Density-matrix bounds for nitrosomethane (CH₃NO) as the orbital space grows

The model geometry is Cs, with these bond lengths in Å: C–N 1.44; N–O 1.21; C–H1, C–H2 1.09; C–H3 1.09. Angles: O–N–C 117°, H3–C–N 114°, H1–C–N 107°. Dihedrals: H1–C–N–O −123°, H3–C–N–O 0°. H(M) is the Coulomb Hamiltonian of 6 electrons in the 3 highest filled orbitals of restricted Hartree–Fock/cc-pVDZ and the first M − 3 of their MP2 natural virtual orbitals, with 9 inner orbitals (8 a′, 1 a″) kept full. This finite model is defined by its integrals in double precision, and its lower bounds say nothing about the continuum.

Orbitals (Cs labels; main atomic weights; outer means beyond the valence shells):
1 (a′): σ(C–H3); C 2p 37%, H3 1s 20%, O 2p 20%
2 (a″): mixed; O 2p 43%, H1/H2 1s 20%, C 2p 20%
3 (a′): π*(N–O); O 2p 46%, N 2p 35%
4 (a″): π*(N–O); N 2p 56%, O 2p 36%
5 (a′): outer O p
6 (a′): σ*(N–O, C–H3); C 2p 24%, H3 1s 24%, N 2p 15%, non-valence 18%
7 (a′), 8 (a′): partly outer
9 (a″): σ*(C–H1, C–H2); H1/H2 1s 50%, C 2p 41%
10 (a′), 11 (a″), 12 (a′), 13 (a″): outer

E(M) is its lowest singlet eigenvalue, in millihartree (mEh) from the Hartree–Fock determinant Φ, at −168.8419 hartree. How tight are the lower bounds at M = 4, 5, 6, 7, 9, 10 and 13, and does a bound for one space hold in the next?

Energy bounds are rounded outwards (lower ones down, upper ones up), and the tabulated MP2, CCSD and CCSD(T) energies towards E. The gaps and percentages that follow come from the printed numbers, and are rounded up where marked ≤.

⟨H⟩ is linear in the one- and two-electron density matrices (the moments), so its minimum under conditions that every state obeys is a lower bound, here certified in interval arithmetic. The minimizing moments are called the optimum. With annihilators a, occupations n = a†a and their total N, ⟨B†B⟩ ≥ 0 for any linear combination B of monomials aa (D), a†a† (Q) or a†a (G). For aaa (T1) or a†aa (T2), the three-electron terms cancel in ⟨B†B + BB†⟩ ≥ 0. The moments are spin-invariant, and obey the sum rules ⟨X(N − 6)⟩ = ⟨XS_z⟩ = 0 for X = 1 or a†a.

The MP2 occupations of orbitals 4 to 13 are 0.023, 0.0083, 0.0054, 0.0036, 0.0031, 0.0029, 0.0020, 0.0017, 0.0017, 0.0015. Full CI gives the trial states Ψ, which are numerically exact.
M | determinants | totally symmetric singlet functions | distinct moments | E ≤
4 | C(4,3)² = 16 | 6 | 50 | −17.7727
5 | C(5,3)² = 100 | 28 | 106 | −31.8487
6 | C(6,3)² = 400 | 95 | 204 | −38.3915
7 | C(7,3)² = 1,225 | 260 | 365 | −43.1175
9 | C(9,3)² = 7,056 | 1,292 | 918 | −50.9530
10 | C(10,3)² = 14,400 | 2,528 | 1,391 | −54.32
13 | C(13,3)² = 81,796 | 13,106 | 3,758 | −64.43

Lower bounds, each with its gap over the correlation energy −E(M) and its seconds (– was not run):
M | DQ | DQG | DQG+T1 | DQG+T1+T2
4 | −17.7728 (≤ 0.00057%, 0.01) | −17.7728 (≤ 0.00057%, 0.02) | −17.7728 (≤ 0.00057%, 0.02) | −17.7728 (≤ 0.00057%, 0.04)
5 | −90.9 (185%, 0.01) | −32.302 (1.4%, 0.03) | −32.062 (0.67%, 0.04) | −31.8505 (0.0057%, 0.2)
6 | −149.9 (290%, 0.03) | −40.072 (4.4%, 0.05) | −39.023 (1.6%, 0.1) | −38.4312 (0.10%, 0.4)
7 | −183.3 (325%, 0.05) | −46.23 (7.2%, 0.1) | −44.544 (3.3%, 0.2) | −43.1966 (0.18%, 1.7)
9 | −207.8 (308%, 0.4) | −56.61 (11%, 0.6) | −54.70 (7.4%, 1.4) | −51.1254 (0.34%, 15)
10 | −225.0 (314%, 0.8) | −60.58 (12%, 2.3) | −58.84 (8.3%, 3.9) | –
13 | −278 (331%, 46) | −71.58 (11%, 167) | – | –
At M = 4 there are only two holes, for which Q is exact.

At M = 5 (moments are uncertified), the DQG optimum violates T1, for example on orbitals 2 [mixed], 3, 4 [π*(N–O)] and 5 [outer O p]. Take B₁ = a₃↑a₂↓a₂↑, B₂ = a₄↓a₄↑a₃↑ and B₃ = a₅↓a₅↑a₃↑ (braces are anticommutators).
rounded mean of | Ψ | DQG
{B₁†, B₁} = n₂↑n₂↓n₃↑ + (1−n₂↑)(1−n₂↓)(1−n₃↑) = 1 − n₂↑ − n₂↓ − n₃↑ + n₂↑n₂↓ + n₂↑n₃↑ + n₂↓n₃↑ | 0.97632 | 0.97674
{B₂†, B₂} = n₃↑n₄↑n₄↓ + (1−n₃↑)(1−n₄↑)(1−n₄↓) | 0.01532 | 0.01526
{B₃†, B₃} = n₃↑n₅↑n₅↓ + (1−n₃↑)(1−n₅↑)(1−n₅↓) | 0.00305 | 0.00296
{B₁†, B₂} = [n₃↑ + (1−n₃↑)]a†₂↑a†₂↓a₄↓a₄↑ = a†₂↑a†₂↓a₄↓a₄↑ | −0.11620 | −0.11863
{B₁†, B₃} = [n₃↑ + (1−n₃↑)]a†₂↑a†₂↓a₅↓a₅↑ = a†₂↑a†₂↓a₅↓a₅↑ | −0.00390 | −0.00780
{B₂†, B₃} = [n₃↑ + (1−n₃↑)]a†₄↑a†₄↓a₅↓a₅↑ = a†₄↑a†₄↓a₅↓a₅↑ | 0.00238 | 0.00296
For B = B₁ + 8B₂ − 5B₃, the last column gives ⟨B†B + BB†⟩ = 0.97674 + 64×0.01526 + 25×0.00296 − 16×0.11863 + 10×0.00780 − 80×0.00296 = −0.02950, against 0.02245 in Ψ. Alone, this 3×3 block gives E ≥ −32.287, closing 3.3% of the gap.

At M = 5, the DQG optimum violates T2, for example on orbitals 2 [mixed] and 4 [π*(N–O)]. For B = a†₂↓a₄↑a₂↑, {B†, B} = n₂↑(1−n₂↓)n₄↑ + (1−n₂↑)n₂↓(1−n₄↑) = n₂↓ − n₂↑n₂↓ + n₂↑n₄↑ − n₂↓n₄↑ has the mean 0.00004 in Ψ, but −0.00017 in that optimum. Alone, this inequality gives E ≥ −32.288, closing 3.1% of the gap.

At M = 6, the DQG optimum violates T1, for example on orbitals 1 [σ(C–H3)], 2 [mixed], 5 [outer O p] and 6 [σ*(N–O, C–H3)]. Take B₁ = a₅↑a₂↓a₁↑ and B₂ = a₆↑a₂↓a₁↑.
rounded mean of | Ψ | DQG
{B₁†, B₁} = n₁↑n₂↓n₅↑ + (1−n₁↑)(1−n₂↓)(1−n₅↑) = 1 − n₁↑ − n₂↓ − n₅↑ + n₁↑n₂↓ + n₁↑n₅↑ + n₂↓n₅↑ | 0.0027 | 0.0020
{B₂†, B₂} = n₁↑n₂↓n₆↑ + (1−n₁↑)(1−n₂↓)(1−n₆↑) | 0.0009 | −0.0001
{B₁†, B₂} = [n₁↑n₂↓ − (1−n₁↑)(1−n₂↓)]a†₅↑a₆↑ = −(1 − n₁↑ − n₂↓)a†₅↑a₆↑ | 0.0009 | 0.0012
The last column's −0.0001 for B₂ is already impossible, and the cross term makes it worse. For B = B₁ − 2B₂, ⟨B†B + BB†⟩ = 0.0020 − 4×0.0001 − 4×0.0012 = −0.0032, against 0.0027 in Ψ. Alone, this 2×2 block gives E ≥ −40.000, closing 4.3% of the gap.

At M = 6, the DQG optimum violates T2, for example on orbitals 1 [σ(C–H3)], 2 [mixed], 3, 4 [π*(N–O)] and 6 [σ*(N–O, C–H3)]. Take B₁ = a†₂↓a₃↓a₁↑ and B₂ = a†₄↓a₆↓a₁↑.
rounded mean of | Ψ | DQG
{B₁†, B₁} = n₁↑(1−n₂↓)n₃↓ + (1−n₁↑)n₂↓(1−n₃↓) = n₂↓ − n₁↑n₂↓ + n₁↑n₃↓ − n₂↓n₃↓ | 0.0154 | 0.0153
{B₂†, B₂} = n₁↑(1−n₄↓)n₆↓ + (1−n₁↑)n₄↓(1−n₆↓) | 0.0015 | −0.0001
{B₁†, B₂} = [n₁↑ + (1−n₁↑)]a†₃↓a†₄↓a₆↓a₂↓ = a†₃↓a†₄↓a₆↓a₂↓ | 0.0023 | 0.0028
The last column's −0.0001 for B₂ is already impossible, and the cross term makes it worse. For B = B₁ − 4B₂, ⟨B†B + BB†⟩ = 0.0153 − 16×0.0001 − 8×0.0028 = −0.0087, against 0.0210 in Ψ. Alone, this 2×2 block gives E ≥ −40.032, closing 2.4% of the gap.

The best bounds enclose the fall in E at each step. The last two columns name the first trial state that lies below the smaller space's lower bound.
step | at least | at most | undercuts DQG | undercuts DQ
4 → 5 | −17.7728 − (−31.8487) = 14.0759 | −17.7727 − (−31.8505) = 14.0778 | M = 5 | M = 5
5 → 6 | −31.8505 − (−38.3915) = 6.541 | −31.8487 − (−38.4312) = 6.5825 | M = 6 | none here
6 → 7 | −38.4312 − (−43.1175) = 4.6863 | −38.3915 − (−43.1966) = 4.8051 | M = 7 | none here
7 → 9 | −43.1966 − (−50.9530) = 7.7564 | −43.1175 − (−51.1254) = 8.0079 | M = 9 | none here
9 → 10 | −51.1254 − (−54.32) = 3.1946 | −50.9530 − (−58.84) = 7.887 | M = 13 | none here
10 → 13 | −58.84 − (−64.43) = 5.59 | −54.32 − (−71.58) = 17.26 | M = 13 | none here
So a bound does not carry over: the best one for M = 4, 5, 6, 7, 9 or 10 is provably false in the next space.

Floating-point approximations, and the side of E(M) on which the bounds put them:
M | MP2 | CCSD | CCSD(T)
4 | −11.4 above | −17.7727 undecided | −17.7727 undecided
5 | −25.1 above | −31.650 above | −31.777 above
6 | −31.6 above | −38.14 above | −38.282 above
7 | −35.9 above | −42.67 above | −42.994 above
9 | −42.4 above | −50.27 above | −50.801 above
10 | −45.2 above | −53.57 above | −54.17 above
13 | −54.2 above | −63.01 above | −64.23 above
With all 45 virtual orbitals, MP2 gives −81.5.